Building Bazley's bound for ¹Σ⁺ and ³Σ⁺ in two electrons on charges 3/4 and 1/2 at R = 6 bohr

Two electrons move in the continuum around fixed point charges: X(1) and X(2) are a distance R apart, where R = 6. In atomic units Ĥ = h₁ + h₂ + 1/r₁₂, with h = −∇²/2 − (3/4)/r_X(1) − (1/2)/r_X(2). Energies omit the Coulomb energy among the centres, (3/8)/6 = 0.0625. The point group is C∞v, of whose rotations about the z axis only multiples of 45° are used to sort the states. In each of the sectors ¹Σ⁺ (totally symmetric) and ³Σ⁺, the levels are E₀ ≤ E₁ ≤ …, with each multiplet counted once. Which configurations carry the lower bound on E₀?

Bounds are rounded outwards (lower ones down, upper ones up), and M's diagonal is rounded up with a margin. Gaps and percentages come from the printed numbers.

The states of h below −0.0403 are counted by the eigenvalues above 1 of its Birman–Schwinger kernel. Expanding that in 1300 Sturmians, with a bound on the rest, shows that eigenvalue number 30 is at most 0.968, so there are only 29: 9×σ + 6×π + 3×δ + φ. Gaussian orbitals |i⟩ approximate those, and 2×σ + 2×π more, marked °, allow for correlation. Bounds on their residuals prove h ≥ Σ eᵢ|i⟩⟨i| − 0.0403(1 − P), where P projects on all 35. These are the main ones used below, with their radius about the centre of charge, their mean inverse distance from each kind of centre (which shows where they sit) and their e:

orbital | √⟨r²⟩ | ⟨1/r_X(1)⟩ | ⟨1/r_X(2)⟩ | e
1σ | 3.19 | 0.73 | 0.18 | −0.3670
2σ | 4.47 | 0.21 | 0.52 | −0.2422
1π | 6.06 | 0.21 | 0.17 | −0.1429
3σ | 8.27 | 0.20 | 0.12 | −0.1218
4σ | 6.9 | 0.20 | 0.21 | −0.1084
5σ | 11 | 0.12 | 0.16 | −0.0930
6σ | 16 | 0.10 | 0.07 | −0.0621
10σ° | 9.1 | 0.41 | 0.17 | −0.0253

Without repulsion a configuration has its bare energy, the sum of its e. A state with an electron outside P is only known to lie above −0.3670 − 0.0403 = −0.4073, a ceiling on every bound from these orbitals. Bazley's projection restores part of the repulsion: by Cauchy–Schwarz, 1/r₁₂ is at least the operator that is (Q r₁₂ Q)⁻¹ on a set Q of configurations and 0 elsewhere, so that replacement lowers every level. A bound is set either by an eigenvalue of the matrix inside Q or by something left outside. Q starts from the lowest configuration. Each later step adds the lowest one outside if that holds the bound down, and otherwise the one that gains most at that step. The first few give a certificate: with their bare energies D on a diagonal and a rounded matrix M ≥ Q r₁₂ Q, completing squares in D + M⁻¹ − x leaves as many negative ones as there are eigenvalues below x. That is done with the exact M⁻¹ and shown rounded, without terms under 0.0005, and rounding M and x can leave it a little below the table's row for the same configurations. The conclusions use each table's last row, and not these short certificates.

¹Σ⁺ has 11·12/2 (σ⊗σ) + 8·9/2 (π⊗π) + 3·4/2 (δ⊗δ) + 1·2/2 (φ⊗φ) = 109 configurations. From above, 256 correlated Gaussians give −0.4581, which leaves 0.2759 to recover from bare (1σ)².

added to Q | its bare energy | bound set by | E₀ ≥ | recovered
(1σ)² | −0.3670 − 0.3670 = −0.7340 | 1σ 2σ | −0.6092 | 45.2%
1σ 2σ | −0.3670 − 0.2422 = −0.6092 | 1σ 3σ | −0.4888 | 88.9%
1σ 3σ | −0.3670 − 0.1218 = −0.4888 | (2σ)² | −0.4844 | 90.5%
(2σ)² | −0.2422 − 0.2422 = −0.4844 | 1σ 4σ | −0.4754 | 93.7%
1σ 4σ | −0.3670 − 0.1084 = −0.4754 | Q's matrix | −0.4630 | 98.2%
(1π)² | −0.1429 − 0.1429 = −0.2858 | Q's matrix | −0.4625 | 98.4%
2σ 10σ° | −0.2422 − 0.0253 = −0.2675 | Q's matrix | −0.4622 | 98.5%
2σ 3σ | −0.2422 − 0.1218 = −0.3640 | Q's matrix | −0.4618 | 98.7%
all 109 |  | Q's matrix | −0.4602 | 99.2%

For the first five, with x = −0.464:

rows of M | rows of M⁻¹, to four decimals | diagonal of D + M⁻¹ − x
3.04  −0.77  −0.73  0.27  −0.20 | 0.3502  0.0447  0.0318  −0.0143  0.0159 | 0.0802
−0.77  5.86  0.41  −0.80  −1.06 | 0.0447  0.1860  −0.0070  0.0286  0.0280 | 0.0408
−0.73  0.41  7.22  −0.12  0.37 | 0.0318  −0.0070  0.1425  0.0014  −0.0078 | 0.1177
0.27  −0.80  −0.12  4.33  0.43 | −0.0143  0.0286  0.0014  0.2382  −0.0108 | 0.2178
−0.20  −1.06  0.37  0.43  7.02 | 0.0159  0.0280  −0.0078  −0.0108  0.1482 | 0.1368

The quadratic form is about 0.218(v₄ − 0.066v₁ + 0.131v₂ + 0.007v₃ − 0.049v₅)² + 0.136(v₅ + 0.112v₁ + 0.216v₂ − 0.056v₃)² + 0.117(v₃ + 0.279v₁ − 0.047v₂)² + 0.0684(v₁ + 0.656v₂)² + 0.0010v₂². Outside Q nothing is below 1σ 5σ at −0.4600, so E₀ ≥ −0.464, against the table's −0.4630. Ignoring everything outside Q, (1σ)² alone, with its own ⟨r₁₂⟩, would give the false −0.7340 + 1/3.027 ≈ −0.404.

³Σ⁺ has 11·10/2 (σ⊗σ) + 8·7/2 (π⊗π) + 3·2/2 (δ⊗δ) = 86 configurations. From above, 256 correlated Gaussians give −0.4490, which leaves 0.1602 to recover from bare 1σ 2σ.

added to Q | its bare energy | bound set by | E₀ ≥ | recovered
1σ 2σ | −0.3670 − 0.2422 = −0.6092 | 1σ 3σ | −0.4888 | 75.2%
1σ 3σ | −0.3670 − 0.1218 = −0.4888 | 1σ 4σ | −0.4754 | 83.5%
1σ 4σ | −0.3670 − 0.1084 = −0.4754 | 1σ 5σ | −0.4600 | 93.1%
1σ 5σ | −0.3670 − 0.0930 = −0.4600 | Q's matrix | −0.4535 | 97.2%
2σ 4σ | −0.2422 − 0.1084 = −0.3506 | Q's matrix | −0.4529 | 97.6%
2σ 3σ | −0.2422 − 0.1218 = −0.3640 | Q's matrix | −0.4524 | 97.9%
2σ 10σ° | −0.2422 − 0.0253 = −0.2675 | Q's matrix | −0.4518 | 98.3%
all 86 |  | Q's matrix | −0.4505 | 99.1%

For the first five, with x = −0.454:

rows of M | rows of M⁻¹, to four decimals | diagonal of D + M⁻¹ − x
6.41  −0.30  −0.77  0.87  −0.66 | 0.1610  0.0059  0.0160  −0.0109  0.0130 | 0.0058
−0.30  7.41  −0.26  −0.92  −0.08 | 0.0059  0.1369  0.0065  0.0114  0.0022 | 0.1021
−0.77  −0.26  7.24  −0.64  0.21 | 0.0160  0.0065  0.1408  0.0074  −0.0021 | 0.1194
0.87  −0.92  −0.64  11.05  −0.28 | −0.0109  0.0114  0.0074  0.0928  0.0024 | 0.0868
−0.66  −0.08  0.21  −0.28  7.71 | 0.0130  0.0022  −0.0021  0.0024  0.1310 | 0.2344

The quadratic form is about 0.234(v₅ + 0.056v₁ + 0.009v₂ − 0.009v₃ + 0.010v₄)² + 0.119(v₃ + 0.135v₁ + 0.054v₂ + 0.062v₄)² + 0.102(v₂ + 0.048v₁ + 0.108v₄)² + 0.0851(v₄ − 0.148v₁)² + 0.0008v₁². Outside Q nothing is below 1σ 6σ at −0.4291, so E₀ ≥ −0.454, against the table's −0.4529.

Taking out of the full Q every configuration with an orbital of one symmetry lowers the bounds by:

orbitals | ¹Σ⁺ | ³Σ⁺
σ | 0.2738 (to bare (1σ)²) | 0.1587 (to bare 1σ 2σ)
π | 0.0013 | 0.0005
δ | under 0.0001 | under 0.0001
φ | under 0.0001 | unused

The full bounds took 10 s. In the vector that attains each (uncertified), the slack comes from the projected repulsion and from replacing h by e. Those two parts reach from the unrounded bound up to that vector's own true energy, and so need not add up to the gap to the Gaussians' upper bound. That gap is also given relative to the ionization energy (the ion's ground energy, from a separate trial function, less this level's upper bound: −0.367 + 0.458 = 0.091 for ¹Σ⁺, −0.367 + 0.449 = 0.082 for ³Σ⁺).

sector | leading weights | true − projected repulsion | ⟨h₁ + h₂⟩ − bare | gap
¹Σ⁺ | 1σ 2σ 0.653, (1σ)² 0.253, 1σ 3σ 0.036 | 0.1701 − 0.1672 = 0.0029 | 0.0006 | 0.0021 (2.3%)
³Σ⁺ | 1σ 2σ 0.933, 1σ 5σ 0.025, 1σ 4σ 0.022 | 0.1496 − 0.1475 = 0.0021 | 0.0006 | 0.0015 (1.8%)